A lower bound worked in full for H₂SiO⁺, (3e, 3o)

The model geometry is planar C2v, with these bond lengths in Å: Si–O 1.62; each Si–H 1.48. Angle: H1–Si–H2 131°. H is the Coulomb Hamiltonian of 3 electrons in the 3 natural orbitals of a ²B₂ CASSCF/cc-pVDZ solution, with 10 inner orbitals (7 a₁, 1 b₁, 2 b₂) kept full.

Orbitals (C2v labels; outer means beyond the valence shells):
1 (b₁): O 2pπ
2 (b₂): O 2p
3 (b₁): partly outer

With E_pq = Σ_σ a†_pσ a_qσ, and leaving out the constant energy of the nuclei and inner orbitals, H = Σ h_pq E_pq + ½ Σ (pq|rs)(E_pq E_rs − δ_qr E_ps). The integrals below, rounded to whole millihartrees (mEh), define this finite model, whose lower bounds say nothing about the continuum. Those not related to them by permutation symmetry are zero.
h₁₁ = −2134, h₂₂ = −2200, h₃₃ = −1211, h₁₃ = 410
(11|11) = 680, (22|22) = 779, (33|33) = 512, (11|22) = 656, (11|33) = 560, (22|33) = 542
(12|12) = 34, (13|13) = 159, (23|23) = 16
(11|13) = −201, (12|23) = −17, (13|22) = −208, (13|33) = −135

Enclose its lowest doublet energy E by a trial state and a certificate short enough to check.

Energy bounds are rounded outwards (lower ones down, upper ones up), and floors on eigenvalues and the certificate's constant are rounded down. Gaps come from the printed energies.

The determinant Φ with occupations |210⟩ has E₀ = 2h₁₁ + h₂₂ + (11|11) + 2(11|22) − (12|12) = −4510. These orthogonal functions have its spin:
E₃₁²Φ/2, with coupling to Φ (13|13) = 159, lies −2h₁₁ + 2h₃₃ − (11|11) + (33|33) − 2(11|22) + 2(22|33) + (12|12) − (23|23) = 1468 above it
E₂₁E₃₂Φ, with squared norm 2 and coupling to Φ −h₁₃ − (11|13) + 2(12|23) − (13|22) = −35
On Φ and these, H − E₀ has the lower triangle [0; 159, 1468; −35, −50, 1339]. The coefficients 1, −0.11, 0.02 give E ≤ −4510 − 17.8616/1.0129 ≤ −4527.63. Full CI, which is numerically exact, gives E ≤ −4527.891, so the correlation energy E₀ − E is 17.891 mEh.

On 3 electrons, H is a sum over pairs of K = (h + h′)/2 + v, where h and h′ act on the pair's two electrons and v is their repulsion. A doublet has on average 1.5 singlet and 1.5 triplet pairs. Each costs at least K's lowest eigenvalue for its spin (the D condition). The normalized pair 11 has 2×(−2134)/2 + 680 = −1454.0, and 12 has (−2134 − 2200)/2 + 656 ± 34. Here are K's blocks, as rounded lower triangles, each with a floor on its eigenvalues that was proved by exact elimination.
Singlet 11, 13, 22, 33: [−1454.0; 5.7, −953.5; 34.0, −24.0, −1421.0; 159.0, 99.0, 16.0, −699.0] ≥ −1498.1
Singlet 12, 23: [−1477.0; −20.0, −1147.5] ≥ −1478.3
Triplet 12, 23: [−1545.0; −14.0, −1179.5] ≥ −1545.6
Triplet 13: −1271.5
So E ≥ −1.5×1498.1 − 1.5×1545.6 ≥ −4565.6, a gap of 211% of the correlation energy.

Holes give the Q condition. The full shell has the Fock elements F₁₁ = −2134 + 680 + 2×656 − 34 + 2×560 − 159 = 785, F₂₂ = −2200 + 779 + 2×656 − 34 + 2×542 − 16 = 925, F₃₃ = −1211 + 512 + 2×560 − 159 + 2×542 − 16 = 1330 and F₁₃ = −325, and the energy tr(h + F) = −2505. Its 3 holes have −F for h and the same repulsion, and form 1.5 singlet and 1.5 triplet pairs.
Singlet 11, 13, 22, 33: [−105.0; −54.4, −338.5; 34.0, −24.0, −146.0; 159.0, 38.9, 16.0, −818.0] ≥ −856.8
Singlet 12, 23: [−165.0; −62.5, −569.5] ≥ −579.0
Triplet 12, 23: [−233.0; 28.5, −601.5] ≥ −603.7
Triplet 13: −656.5
So E ≥ −2505 − 1.5×856.8 − 1.5×656.5 ≥ −4775.0, a gap of 1381%.

Subtracting squares first does better. Let γ_pq = ⟨E_pq⟩ and Γ_pq,rs = Σ_στ ⟨a†_pσ a†_qτ a_sτ a_rσ⟩ = Γ_qp,sr = Γ_rs,pq in a real state, so that ⟨H⟩ = Σ h_pq γ_pq + ½ Σ (pr|qs) Γ_pq,rs. ‖B‖² is ⟨B†B⟩ summed over any spin components, P†_pq = a†_p↑a†_q↓ + a†_q↑a†_p↓ (one term if p = q), and σ_pq = a†_p σ a_q with Pauli's matrices.
s₁ = ‖σ₁₃ − 0.11σ₃₁ + 0.04σ₂₂‖² = 0.0363γ₁₁ + 0.0048γ₂₂ + 3γ₃₃ − 2.0242Γ₁₃,₁₃ − 1.0121Γ₁₃,₃₁ − 0.0048Γ₂₂,₂₂ + 0.66Γ₁₁,₃₃ − 0.1424Γ₁₂,₂₃ − 0.0712Γ₁₂,₃₂
s₂ = ‖P†₂₂ + 0.25P†₁₁ + 0.03P†₃₃‖² = 1.0634 − 0.0625γ₁₁ − γ₂₂ − 0.0009γ₃₃ + 0.03125Γ₁₁,₁₁ + 0.5Γ₂₂,₂₂ + 0.00045Γ₃₃,₃₃ + 0.25Γ₁₁,₂₂ + 0.0075Γ₁₁,₃₃ + 0.03Γ₂₂,₃₃
s₃ = ‖P†₁₂‖² = 2 − γ₁₁ − γ₂₂ + Γ₁₂,₁₂ + Γ₁₂,₂₁
s₄ = ‖P†₁₃ − 0.33P†₁₁‖² = 2.1089 − 1.1089γ₁₁ − γ₃₃ + 0.66γ₁₃ + 0.05445Γ₁₁,₁₁ + Γ₁₃,₁₃ + Γ₁₃,₃₁ − 0.66Γ₁₁,₁₃

In ⟨H⟩ − 233.7s₁ − 133.7s₂ − 18.6s₃ − 33.3s₄, these coefficients change:
constant: −1.0634×133.7 − 2×18.6 − 2.1089×33.3 ≥ −249.61
γ₁₁: −2134 − 0.0363×233.7 + 0.0625×133.7 + 18.6 + 1.1089×33.3 ≈ −2078.6
γ₂₂: −2200 − 0.0048×233.7 + 133.7 + 18.6 ≈ −2048.82
γ₃₃: −1211 − 3×233.7 + 0.0009×133.7 + 33.3 ≈ −1878.68
γ₁₃: 820 − 0.66×33.3 ≈ 798.02
Γ₁₁,₁₁: 340 − 0.03125×133.7 − 0.05445×33.3 ≈ 334.01
Γ₁₂,₁₂: 656 − 18.6 = 637.4
Γ₁₂,₂₁: 34 − 18.6 = 15.4
Γ₁₃,₁₃: 560 + 2.0242×233.7 − 33.3 ≈ 999.76
Γ₁₃,₃₁: 159 + 1.0121×233.7 − 33.3 ≈ 362.23
Γ₂₂,₂₂: 389.5 + 0.0048×233.7 − 0.5×133.7 ≈ 323.77
Γ₃₃,₃₃: 256 − 0.00045×133.7 ≈ 255.94
Γ₁₁,₁₃: −402 + 0.66×33.3 ≈ −380.02
Γ₁₁,₂₂: 34 − 0.25×133.7 ≈ 0.58
Γ₁₁,₃₃: 159 − 0.66×233.7 − 0.0075×133.7 ≈ 3.76
Γ₁₂,₂₃: −34 + 0.1424×233.7 ≈ −0.72
Γ₁₂,₃₂: −416 + 0.0712×233.7 ≈ −399.36
Γ₂₂,₃₃: 16 − 0.03×133.7 ≈ 11.99
Sharing each, unrounded, among its equal moments gives new integrals, and a new K.
Singlet 11, 13, 22, 33: [−1410.58; 13.43, −616.66; 0.58, −24.04, −1401.28; 3.76, 91.22, 11.99, −1366.80] ≥ −1410.96
Singlet 12, 23: [−1410.91; −0.54, −1405.75] ≥ −1410.97
Triplet 12, 23: [−1441.71; −0.19, −1437.75] ≥ −1441.72
Triplet 13: at least −1341.12
So E ≥ −249.61 − 1.5×1410.97 − 1.5×1441.72 ≥ −4528.65, a gap of 4.2%, and with the short trial state −4528.65 ≤ E ≤ −4527.63.

What each square buys, with the weights optimized afresh each time:
square | E ≥ with those up to it | E ≥ with all but it
s₁ | −4547.4 | −4544.2
s₂ | −4546.3 | −4547.2
s₃ | −4531.6 | −4545.4
s₄ | −4528.7 | −4531.6

A semidefinite program over all squares of aa, a†a† and a†a (DQG) certifies −4528.279 (a gap of 2.2%, in 0.06 s). Adding T1 and T2′, the sums of two squares of cubic operators whose three-electron terms cancel, gives −4527.892 (exact but for rounding).